Exact dimer ground states of a spin-½ chain with two dimers and a lone spin per cell

Each cell n ∈ ℤ has spins aₙ, bₙ, cₙ, dₙ and fₙ of length ½ (ħ = 1), in that order. With Tₙ = aₙ + bₙ and Uₙ = cₙ + dₙ,

H = D + λV, D = Σₙ [0.5 Tₙ² + 0.5 Uₙ²], V = Σₙ [fₙ·Tₙ₊₁ + 2 dₙ·Tₙ + fₙ·Uₙ + 2 bₙ₊₁·Uₙ].

Singlets on these dimers have energy 0. Bracket the range −λ₋ ≤ λ ≤ λ₊ in which no state is lower.

Bounds are rounded outwards (lower ones down, upper ones up), but values after ≈ are rounded to the nearest. Percentages come from the printed bounds.

If C is a spin, or a sum of spins, outside a dimer of total spin T, and has length at most ℓ, then −r T²/2 ≤ C·T ≤ ℓ T²/2, with r = 1 for ℓ = ½ and ℓ + 1 otherwise, the triplet being the worst case. H ≥ 0 as long as each dimer's term in D pays for its terms in λV.

For λ > 0, the terms of V, grouped by dimer, obey (fₙ₋₁ + dₙ)·Tₙ + dₙ·Tₙ ≥ −(2 + 1) Tₙ²/2 and (fₙ + bₙ₊₁)·Uₙ + bₙ₊₁·Uₙ ≥ −(2 + 1) Uₙ²/2, so λ₊ ≥ 1/3. H is also the sum of the translates of

0.5 T₂² + 0.4 U₁² + 0.1 U₂² + λ[f₁·T₂ + 2 d₂·T₂ + f₁·U₁ + 2 b₂·U₁],

which on c₁…d₂ first turns negative at |λ| = 0.3768 for total spin ½, 0.4650 for 3/2 and 1.0322 for 5/2 (and no sooner for any other), so λ₊ ≥ 0.376.

Any state with ⟨λV⟩ < 0 wins once |λ| > ⟨D⟩/|⟨V⟩|. Trial states that gained little or nothing are left out. As a product state that repeats every two cells, couple a₁ + f₁ (spin 1) with d₁ to total spin ½, pointing up, so that, for example, ⟨a₁·d₁⟩ = −1/2, ⟨aᶻ₁⟩ = 1/3 and ⟨dᶻ₁⟩ = −1/6; likewise a₂ + f₂ with d₂, pointing down; couple c₁ with b₂ to a singlet, so that ⟨c₁·b₂⟩ = −3/4; likewise c₂ with b₃. Per cell this has ⟨D⟩ = 3/2 and ⟨V⟩ = −28/9, so λ₊ ≤ 27/56 ≈ 0.4821. The best state of a finite run, with singlets and unpolarized lone spins elsewhere, gives λ₊ ≤ 0.4495 on f₁…f₂ (total spin 0), 0.4072 on f₁…b₃ (0), 0.4009 on f₁…d₃ (0) and 0.4006 on f₁…f₃ (½). The shares printed above for c₁…d₂ are rounded, so its optimized bound below is higher. Sharing each term among its copies in a cluster, equally or optimally, gives these lower bounds on λ₊:

best cluster tried of each length | equal shares | optimized | short of 0.4006 by | time
c₁…d₂ | 0.288 | 0.378 | 5.6% | 0.03 s
c₁…f₂ | 0.336 | 0.378 | 5.6% | 0.04 s
a₁…d₂ | 0.246 | 0.387 | 3.4% | 0.08 s
c₁…b₃ | 0.278 | 0.3913 | 2.3% | 0.1 s
b₁…b₃ | 0.278 | 0.3913 | 2.3% | 0.5 s
c₁…d₃ | 0.329 | 0.3937 | 1.7% | 3 s

So 0.3937 ≤ λ₊ ≤ 0.4006. The lower bound comes from the row c₁…d₃, and the upper from the finite run f₁…f₃, by separate certificates that are not printed.

For λ < 0, the terms of −V, grouped by dimer, obey −(fₙ₋₁ + dₙ)·Tₙ − dₙ·Tₙ ≥ −(1 + 1/2) Tₙ²/2 and −(fₙ + bₙ₊₁)·Uₙ − bₙ₊₁·Uₙ ≥ −(1 + 1/2) Uₙ²/2, so λ₋ ≥ 2/3.

As a product state that repeats every cell, point a₁, b₁, c₁, d₁, f₁ up. Per cell this has ⟨D⟩ = 2 and ⟨V⟩ = 3, so λ₋ ≤ 2/3. So λ₋ = 2/3 exactly.